Bound states of a waveguide link with two leads

· · · · A · ·
· ← B · C · ·
· · D E F G H
· I J · K · ·
← L · · M · ·

The lettered columns are 3, 2, 3, 3, 3 and 1 wide, and the rows, from the top, 3, 3, 1, 3 and 1 high. Each arrow continues its row or column to infinity. With hard walls, bound the eigenvalues λₙ of −∇² below the continuum.

Bounds are rounded outwards (lower ones down, upper ones up).

The leads are 1 and 3 wide, so the continuum's edge is π²/9 = 1.096623. Cutting off the leads and separating these pieces, with Neumann conditions on all sides that aren't entirely wall, can only lower any level that lies below the edge:

piece | size | hard on | levels/π²
AC | 3×6 | left, right, top | too high: (1/3)² + (1/12)² = 17/144
BD | 2×4 | top | 0 + (1/8)² = 1/64; too high: 0 + (3/8)² = 9/64
E | 3×1 | bottom, top | too high: 0 + 1 = 1
F | 3×1 | no side | 0 + 0 = 0; too high: (1/3)² + 0 = 1/9
GH | 4×1 | right, bottom, top | too high: (1/8)² + 1 = 65/64
IJ | 5×3 | left, right | (1/5)² + 0 = 1/25; too high: (1/5)² + (1/3)² = 34/225
KM | 3×4 | left, right, bottom | too high: (1/3)² + (1/8)² = 73/576
L | 3×1 | right, bottom | too high: (1/6)² + (1/2)² = 5/18

With three values below 1/9, at most three levels lie there. Hard walls around ACFKM give 130/1089, too high to show binding.

Hersch's method gives each shared border its own number p, and adds p∫ψ² over that border to the energy on one side and −p∫ψ² on the other, which changes nothing in total. Each rectangle then separates into intervals with these Robin coefficients at their ends (∞ at walls, 0 at leads), and the lettered part's energy is at least the lowest rectangle's level. The table gives each interval's two coefficients and its ground state, with rounded constants and coordinates measured within the rectangle, and adds up the exact levels, each rounded down.

cell | x ends: ground state | y ends: ground state | level ≥
A | (∞, ∞): sin(πx/3) | (−0.44, ∞): sinh(0.337(3−y)) | 1.096 − 0.114 = 0.982
B | (0, ∞): cos(πx/4) | (0.16, ∞): sin(0.609(3−y)) | 0.616 + 0.371 = 0.987
C | (∞, ∞): sin(πx/3) | (−0.34, 0.44): sinh(0.326(3−y) + 0.95) | 1.096 − 0.107 = 0.989
D | (∞, 2.98): sin(1.36x) | (−0.59, −0.16): cosh(0.927(1−y) − 0.17) | 1.841 − 0.859 = 0.982
E | (−2.98, −0.15): cosh(2.98(3−x) − 0.050) | (∞, ∞): sin(πy) | −8.881 + 9.869 = 0.988
F | (0.15, 2.98): sin(0.551(3−x) + 0.18) | (0.38, 0.34): cos(0.824y − 0.43) | 0.303 + 0.678 = 0.981
G | (−2.98, 2.99): sinh(2.98(3−x) + 3.2) | (∞, ∞): sin(πy) | −8.881 + 9.869 = 0.988
H | (−2.99, ∞): sinh(2.97(1−x)) | (∞, ∞): sin(πy) | −8.848 + 9.869 = 1.021
I | (∞, 0.17): sin(0.614x) | (0.75, ∞): sin(0.779(3−y)) | 0.376 + 0.606 = 0.982
J | (−0.17, ∞): sin(0.659(2−x)) | (∞, 0.59): sin(0.747y) | 0.434 + 0.557 = 0.991
K | (∞, ∞): sin(πx/3) | (1.03, −0.38): sinh(0.329y + 0.33) | 1.096 − 0.109 = 0.987
L | (0, ∞): cos(πx/6) | (∞, −0.75): sin(0.845y) | 0.274 + 0.713 = 0.987
M | (∞, ∞): sin(πx/3) | (∞, −1.03): sinh(0.301y) | 1.096 − 0.091 = 1.005

The lowest is 0.981, which is below the edge and decides nothing.

Cut each lead off. A hard wall at the cut raises the levels. A Robin wall with the coefficient κ = √(t − ε), where t is that lead's threshold, can only lower any level that lies below the energy ε. With ε at the edge, finite elements (Lehmann–Goerisch from below, Ritz from above) bracket the count:

lead kept, in widths | Robin levels ≥ | hard levels ≤ | count | time
0 | 1.134 | 1.135 | 0 | 0.4 s
1/2 | 1.134 | 1.135 | 0 | 0.4 s
3/2 | 1.134 | 1.135 | 0 | 0.5 s

So no level lies below the edge.